Is there a gap in a qubit chain with the moves 010 ↔ 111 and 101 ↔ 110?

Each site of an infinite chain has the states |0⟩, |1⟩, and H = Σhᵢ, where hᵢ acts on 3 consecutive sites as P₁ + P₂ + P₃, with orthogonal projectors on
P₁: |010⟩ − |111⟩
P₂: 2|101⟩ − |110⟩
P₃: the span of |001⟩, |011⟩
Bound Δ, the infimum of the positive spectrum over all finite defects and domain walls between zero-energy states.

All bounds are rounded outwards (lower ones down, upper ones up). The percentage width comes from the printed bounds, as does the percentage after “at least”, which is rounded down.

Up to period 3, the repeating pattern on which no term acts is 0.

Upper bounds. H maps a finite defect in such patterns only to other shapes and positions of it, and any positive level among these is at least Δ (z is the Bloch phase per step, tried at ±1). A search of hundreds of defects for low levels gave this example:
- …000 1 000… reaches more than 1000 shapes. Keeping 3, 10, 40, 200, 1000 of them, always adding the narrowest neighbour (widths up to 4, 6, 8, 10, 12), and minimizing ⟨H²⟩/⟨H⟩, which ignores zero modes, gives Δ ≤ 1.3114, 1.30894, 1.30892, 1.30892, 1.30892, the last at z = 1.

On 4 sites, h₁+h₂ splits the strings on which it acts into connected classes:
0001 (and 1 more with this spectrum): 1
0010 0111: [[3,−1], [−1,3]]/2, eigenvalues 1, 2
0011: 2
0100 1011 1101 1110: [[5,0,0,−5], [0,18,−4,0], [0,−4,10,−4], [−5,0,−4,7]]/10, characteristic polynomial 50x⁴ − 200x³ + 247x² − 94x + 1, eigenvalues 0.0110, 0.714, 1.29, 1.99
0101 0110 1010 1100 1111: [[13,−4,0,0,−5], [−4,12,0,0,0], [0,0,13,−4,−5], [0,0,−4,2,0], [−5,0,−5,0,10]]/10, characteristic polynomial (x − 1)(100x⁴ − 400x³ + 475x² − 150x + 4), eigenvalues 0.0293, 0.445, 1, 1.55, …

On 5 sites, h₁+h₂+h₃ has these classes:
00001 (and 1 more with this spectrum): 1
00010 00111: [[3,−1], [−1,5]]/2, characteristic polynomial 2x² − 8x + 7, eigenvalues (4 − √2)/2, (4 + √2)/2
00011 (and 1 more with this spectrum): 2
the 11 strings connected to 00100: eigenvalues 0.0302, 0.633, 1, 1.01, …
the 13 strings connected to 00101: eigenvalues 0.0359, 0.491, 0.917, 1.10, …

A short certificate, checked exactly, is M = 0.1{h₁,h₂} + 0.15{h₂,h₃} + 0.75{h₃,h₄} + {h₂,h₄} + {h₁,h₄} + ΣᵢΣ_P aᵢ(P) Pᵢ ≥ 0, where h = ΣP:
projector | a₁, a₂, a₃, a₄ | 1 − Σa
P₁ | 0.6, 0.15, 0.3, −0.87 | 0.82
P₂ | 0.1, 0.5, 0.2, −0.62 | 0.82
P₃ | 0.03, −0.02, 0.1, 0.07 | 0.82
The anticommutators have total weight 1 at each distance up to 3, as in H², and farther terms commute and have products ≥ 0. So the translates of M add up to at most H² − 0.82H, and Δ ≥ 0.82.

Lower bounds. Let εₘ be the least nonzero level of m consecutive terms with open ends. Terms more than 2 apart commute, so their products are ≥ 0, and ‖h‖ ≤ 1. Squaring the block and adding its translates, as Knabe did, then gives Δ ≥ (mεₘ − 2²)/(m − 2), which no length below makes positive. More flexibly, a semidefinite program makes Σᵢⱼhᵢhⱼ/(m − |i − j|) − γΣhᵢ/m + Y⊗1 − 1⊗Y ≥ 0 on the block, where Y acts on the excited states of m − 1 terms, within each class of strings that they connect. Over all translates Y cancels and only distant products are missing, so H² ≥ γH and Δ ≥ γ.
m | largest matrix | εₘ ≥ | in the class of | unknowns in Y | γ | seconds
3 | 13 | 0.0301 | 00100 | 31 | 0.927 | 0.06
4 | 27 | 0.0314 | 000100 | 164 | 1.3053 | 0.1
5 | 59 | 0.0316 | 0000100 | 766 | 1.30879 | 0.5
6 | 123 | 0.0316 | 00000100 | – | not run | 0.03
7 | 251 | 0.0316 | 000000100 | – | not run | 0.09

What mattered at m = 5. Each version of that inequality is limited by a worst block state (uncertified), whose products at distance 0, 1, … add up to about the best γ, in units of its energy. With Y = 0 it has 45, 41, 12, 2, <1% of its energy on successive terms, whereas Y forces equal shares.
version | % of its energy in the leading parts of h | products by distance | γ
Y = 0 | P₁: 68, P₂: 27, P₃: 5 | 1.000, −1.036, −0.232, 0.030, 0.002 | none
no products beyond distance 2 | P₃: 63, P₂: 23, P₁: 14 | 1.000, 0.149, 0.055 | 1.20
full | P₃: 86, P₁: 13, P₂: 1 | 1.000, 0.433, −0.142, 0.016, 0.002 | 1.30879

So 1.30879 ≤ Δ ≤ 1.30892, a width of 0.0099% of the upper bound. The level ε₇ ≤ 0.0317, with 21, 44, 32, 3, <1, ≈0, ≈0% of its energy on successive terms, lies at least 97% below Δ: the ends put it inside the bulk gap.